Casimir bounds for a Heisenberg magnet on a graph of eleven sites and 17 bonds

Site i has spin sᵢ and spin vector Sᵢ (ħ = 1). Enclose the lowest eigenvalue E₀ of
  (a) H = S₁·S₂ + 2S₁·S₃ + S₂·S₄ + S₂·S₅ + S₂·S₆ + 2S₃·S₄ + 2S₃·S₆ + 2S₃·S₇ + S₅·S₆ + S₅·S₈ + S₅·S₉ + S₆·S₇ + S₆·S₁₀ + S₆·S₁₁ + S₇·S₈ + S₇·S₉ + 2S₁₀·S₁₁, with all spins 1/2
  (b) H = 3S₁·S₂ + 3S₁·S₃ + 3S₂·S₄ + 3S₂·S₅ + 5S₂·S₆ + 3S₃·S₄ + 2S₃·S₆ + 3S₃·S₇ + 2S₅·S₆ + 3S₅·S₈ + 3S₅·S₉ + 5S₆·S₇ + 2S₆·S₁₀ + 2S₆·S₁₁ + 3S₇·S₈ + 3S₇·S₉ + 5S₁₀·S₁₁, with spin 3/2 on sites 1, 2, 3, 4, 5, 7, 8 and 9; 1 on sites 6, 10 and 11

(a) Giving each term its own lowest eigenvalue, E₀ ≥ −33/2. Larger blocks can do better, and the addition of angular momenta solves some of them.

If the spins of two groups of sites add up to p ≥ q, the scalar product of their spin vectors is at least −q(p + 1). Allowing stars (a site with some of its neighbours), write H as the sum of the left sides in
  S₂·(S₁ + S₄ + S₅ + S₆) ≥ −(1/2)·3 = −3/2
  2S₃·(S₁ + S₄ + S₆ + S₇) ≥ −2·(1/2)·3 = −3
  S₅·(S₆ + S₈ + S₉) ≥ −(1/2)·(5/2) = −5/4
  S₇·(S₆ + S₈ + S₉) ≥ −5/4
  S₁₀·(S₆ + S₁₁) ≥ −(1/2)·2 = −1
  S₁₁·(S₆ + S₁₀) ≥ −1
The shared terms add up: 1 + 1 = 2 for S₁₀·S₁₁. So E₀ ≥ −9.

Over all pairs of a group with total spin S, Σ Sᵢ·Sⱼ = [S(S+1) − Σ sᵢ(sᵢ+1)]/2. Allowing fully connected groups, write H as the sum of the left sides in
  S₁₀·S₁₁ ≥ −(1/2)·(3/2) = −3/4
  S₂·(S₁ + S₄ + S₅ + S₆) ≥ −3/2
  2S₃·(S₁ + S₄ + S₆ + S₇) ≥ −3
  S₅·(S₆ + S₈ + S₉) ≥ −5/4
  S₇·(S₆ + S₈ + S₉) ≥ −5/4
  S₆·S₁₀ + S₆·S₁₁ + S₁₀·S₁₁ ≥ (3/4 − 3·(3/4))/2 = −3/4
Here 1 + 1 = 2 for S₁₀·S₁₁. So E₀ ≥ −17/2 = −8.5. Allowing bipartite blocks (two groups with every bond between them) gains nothing.

For an upper bound, take the state with
  S₁ + S₄ + S₆ (spin 3/2) and S₂ + S₃ (spin 1) coupled to spin 1/2 up, with scalar product −5/2 and ⟨S₁ᶻ⟩ = ⟨S₄ᶻ⟩ = ⟨S₆ᶻ⟩ = 5/18, ⟨S₂ᶻ⟩ = ⟨S₃ᶻ⟩ = −1/6
  S₈ + S₉ (spin 1) and S₅ + S₇ (spin 1) coupled to spin 0, with scalar product −2
  the singlet S₁₀·S₁₁ = −3/4
In a group of sites at its largest spin p, Sᵢ acts as sᵢ/p times the group's spin, and an inner bond gives sᵢsⱼ. The moments follow from a rule: if spins p and q are coupled to total spin S with Sᶻ = S, the first has the mean z component [S(S+1) + p(p+1) − q(q+1)]/(2S + 2). A bond between separate factors of the state gives ⟨Sᵢᶻ⟩⟨Sⱼᶻ⟩. This gives ⟨H⟩ = −5/12 + 2·(−5/12) − 5/12 − 5/12 + 2·(−5/12) + 2·(−5/12) − 1/2 − 1/2 − 1/2 − 1/2 + 2·(−3/4) = −29/4 = −7.25.

Hence −8.5 ≤ E₀ ≤ −7.25, a gap of 17% of the trial energy's depth below the spectrum's mean (at 0). Numerically (uncertified) E₀ ≈ −7.4734, so the lower bound has 82% of the slack.

(b) Term by term, E₀ ≥ −331/2.

Allowing stars, write H as the sum of the left sides in
  5S₁₀·S₁₁ ≥ −5·1·2 = −10
  3S₂·(S₁ + S₄ + S₅ + S₆) ≥ −3·(3/2)·(13/2) = −117/4
  3S₃·(S₁ + S₄) ≥ −3·(3/2)·4 = −18
  3S₅·(S₈ + S₉) ≥ −18
  2S₆·(S₂ + S₃ + S₅ + S₇ + S₁₀ + S₁₁) ≥ −2·1·9 = −18
  3S₇·(S₃ + S₆ + S₈ + S₉) ≥ −117/4
Here 3 + 2 = 5 for S₂·S₆; 2 + 3 = 5 for S₆·S₇. So E₀ ≥ −245/2 = −122.5.

Allowing fully connected groups, write H as the sum of the left sides in
  3S₁₀·S₁₁ ≥ −3·1·2 = −6
  2S₂·(S₁ + S₄ + S₆) ≥ −2·(3/2)·5 = −15
  S₂·(S₁ + S₄ + S₅ + S₆) ≥ −(3/2)·(13/2) = −39/4
  3S₃·(S₁ + S₄) ≥ −18
  3S₅·(S₈ + S₉) ≥ −18
  2S₇·(S₆ + S₈ + S₉) ≥ −15
  S₇·(S₃ + S₆ + S₈ + S₉) ≥ −39/4
  2[S₂·S₅ + S₂·S₆ + S₅·S₆] ≥ 2(0 − 2·(15/4) − 2)/2 = −19/2
  2[S₃·S₆ + S₃·S₇ + S₆·S₇] ≥ −19/2
  2[S₆·S₁₀ + S₆·S₁₁ + S₁₀·S₁₁] ≥ 2(0 − 3·2)/2 = −6
Here 3 + 2 = 5 for S₁₀·S₁₁; 2 + 1 = 3 for S₁·S₂, S₂·S₄, S₇·S₈, S₇·S₉; 2 + 1 + 2 = 5 for S₂·S₆, S₆·S₇; 1 + 2 = 3 for S₂·S₅, S₃·S₇. So E₀ ≥ −233/2 = −116.5. Allowing bipartite blocks gains nothing.

For an upper bound, take the state with
  S₂ + S₃ (spin 3) and S₁ + S₄ (spin 3) coupled to spin 0, with scalar product −12
  S₅ + S₇ (spin 3) and S₆ + S₈ + S₉ (spin 4) coupled to spin 1 up, with scalar product −15 and ⟨S₅ᶻ⟩ = ⟨S₇ᶻ⟩ = −3/4, ⟨S₆ᶻ⟩ = 5/8, ⟨S₈ᶻ⟩ = ⟨S₉ᶻ⟩ = 15/16
  the singlet S₁₀·S₁₁ = −2
This gives ⟨H⟩ = 3·(−3) + 3·(−3) + 3·(−3) + 3·(−3) + 2·(−15/8) + 3·(−45/16) + 3·(−45/16) + 5·(−15/8) + 3·(−45/16) + 3·(−45/16) + 5·(−2) = −743/8 = −92.875.

Hence −116.5 ≤ E₀ ≤ −92.875, a gap of 25% of the trial energy's depth below the spectrum's mean (at 0).